Ground-space overlaps and the gap of a qubit chain with a matrix-product ground state

On an infinite chain with the states |0⟩, |1⟩, Ω has amplitudes ⋯A(s₁)A(s₂)⋯, where
A(0) = [[2,0,0], [0,−1,0], [0,0,−2]]
A(1) = [[0,1,0], [0,0,2], [1,0,0]]
In H = Σhᵢ, each h projects 4 adjacent sites on the kernel of their density matrix in Ω. Bound the bulk gap Δ.

All bounds are rounded outwards (lower ones down, upper ones up). Percentages come from the printed bounds.

The entries of A(s₁)A(s₂)A(s₃)A(s₄) give the 4-site states that occur in Ω:
(1,1): 16|0000⟩ + 4|0111⟩ − 2|1011⟩ − 4|1101⟩ + 4|1110⟩
(1,2): 8|0001⟩ − 4|0010⟩ + 2|0100⟩ − |1000⟩ + 2|1111⟩
(1,3): 8|0011⟩ − 4|0101⟩ − 8|0110⟩ + 2|1001⟩ + 4|1010⟩ + 8|1100⟩
(2,1): 2|0011⟩ + 4|0101⟩ − 4|0110⟩ + 8|1001⟩ − 8|1010⟩ + 8|1100⟩
(2,2): |0000⟩ − 2|0111⟩ − 4|1011⟩ + 4|1101⟩ − 2|1110⟩
(2,3): −2|0001⟩ − 4|0010⟩ − 8|0100⟩ − 16|1000⟩ + 4|1111⟩
(3,1): −8|0001⟩ + 8|0010⟩ − 8|0100⟩ + 8|1000⟩ + 2|1111⟩
(3,2): 4|0011⟩ − 4|0101⟩ + 2|0110⟩ + 4|1001⟩ − 2|1010⟩ + |1100⟩
(3,3): 16|0000⟩ − 4|0111⟩ + 4|1011⟩ − 2|1101⟩ − 4|1110⟩
They span 9 of 16 dimensions. Products of length 4 span all 3×3 matrices and 5 sites have exactly 9 zero-energy states. So on any longer stretch those differ only by their end indices, and Ω is the infinite chain's only one.

Lower bounds. Let εₘ be the least nonzero level of m consecutive terms with open ends. Terms more than 3 apart commute, so their products are ≥ 0, and ‖h‖ ≤ 1. Squaring the block and adding its translates, as Knabe did, then gives Δ ≥ (mεₘ − 3²)/(m − 3), which no length below makes positive. A semidefinite program also finds a γ for which H² − γH splits into positive m-term pieces and positive distant products, so Δ ≥ γ.
m | largest matrix | εₘ ≥ | unknowns in the program | γ | seconds
4 | 43 | 0.0746 | 532 | fails (≈ −0.11) | 0.09
5 | 86 | 0.0661 | 2420 | 0.0216 | 3
6 | 171 | 0.0595 | – | not run | 0.04
7 | 342 | 0.0567 | – | not run | 0.2
8 | 683 | 0.0545 | – | not run | 1

The transfer map E(X) = ΣA(s)XA(s)ᵀ is [[4,1,0], [0,1,4], [1,0,4]] on X₁₁,X₂₂,X₃₃ and [[−2,2,0], [0,2,2], [1,0,−4]] on X₁₂,X₂₃,X₃₁ (likewise transposed). From (x − 2)²(x − 5)(x³ + 4x² − 4x − 20)² = 0 its top eigenvalue is λ = 5, with left eigenvector L = diag(4, 1, 4) and right R = diag(1, 1, 1). The next in modulus is −3.525, so the correlation length is 2.86.

Inner products of n-site ground states are entries of Eⁿ, here block by block:
E²: [[16,5,4], [4,1,20], [8,1,16]]; [[4,0,4], [2,4,−4], [−6,2,16]]
E³: [[68,21,36], [36,5,84], [48,9,68]]; [[−4,8,−16], [−8,12,24], [28,−8,−60]]
They fix δ = ‖G_XY G_YZ − G_XYZ‖, where G projects on the zero-energy states of adjacent stretches X, Y, Z. Following Fannes, Nachtergaele and Werner, cover the chain by blocks XY of m terms, s = |X| = |Z| sites apart. Each is at least εₘ(1 − G), and those projectors add up to an operator with gap at least 1 − 2δ. Averaging over the s placements gives Δ ≥ (s/m)εₘ(1 − 2δ):
4+3+4 sites: δ ≤ 0.71, no bound
4+4+4 sites: δ ≤ 0.572, no bound
5+4+5 sites: δ ≤ 0.563, no bound
5+5+5 sites: δ ≤ 0.429, Δ ≥ (5/7)·0.0567·0.142 ≥ 0.00575
6+5+6 sites: δ ≤ 0.425, Δ ≥ (6/8)·0.0545·0.15 ≥ 0.00613
Nachtergaele's martingale method instead sorts an excitation by the leftmost site Z at which it leaves the ground space. If YZ has n sites and m terms, X is infinite and δ√n < 1, then Δ ≥ εₘ(1 − δ√n)²/m:
∞+6+1 sites: δ ≤ 0.348, δ√7 ≤ 0.921, Δ ≥ 0.0746·0.079²/4 ≥ 0.000116
∞+7+1 sites: δ ≤ 0.274, δ√8 ≤ 0.775, Δ ≥ 0.0661·0.225²/5 ≥ 0.000669
∞+8+1 sites: δ ≤ 0.19, δ√9 ≤ 0.57, Δ ≥ 0.0595·0.43²/6 ≥ 0.00183
∞+9+1 sites: δ ≤ 0.143, δ√10 ≤ 0.453, Δ ≥ 0.0567·0.547²/7 ≥ 0.00242
∞+10+1 sites: δ ≤ 0.0995, δ√11 ≤ 0.331, Δ ≥ 0.0545·0.669²/8 ≥ 0.00304

One site has density matrix [[11,0], [0,4]]/15. A single mode Σₓe^(ikx)(Oₓ − ⟨O⟩)Ω is orthogonal to Ω, so Δ is at most its energy f/S, where f and S are the Fourier sums over all x of ⟨O₀†HOₓ⟩ and of the connected Cₓ = ⟨O₀†Oₓ⟩. Leaving out each O that repeats a bound:
O | ⟨O⟩ | C₀, C₁, C₂ | f | k | S | Δ ≤
|0⟩⟨0| | 11/15 | 44/225, 8/225, 4/1125 | 0.300 − 0.0684 cos k − 0.128 cos 2k − 0.0150 cos 3k | 0 | 172/675 | 0.348
|0⟩⟨1| | 0 | 4/15, −16/225, 32/1125 | 0.3064 − 0.02432 cos k − 0.1150 cos 2k + 0.02541 cos 3k | π | 236/375 | 0.303
|1⟩⟨0| | 0 | 11/15, −16/225, 32/1125 | 1.126 + 0.3899 cos k − 0.4671 cos 2k − 0.09335 cos 3k | π | 137/125 | 0.331
Optimizing a plane wave of one tensor that replaces the A's on 1, 2, 3, 4, 5, 6 sites (9, 18, 36, 72, 144, 288 parameters, 0.5 s) gives Δ ≤ 0.0564, 0.0557, 0.0533, 0.0526, 0.0522, 0.0520 at k = π.

So 0.0216 ≤ Δ ≤ 0.0520, a width of 58% of the upper bound. Overlapping blocks reach 12% of the upper bound, and the martingale method 5.8%.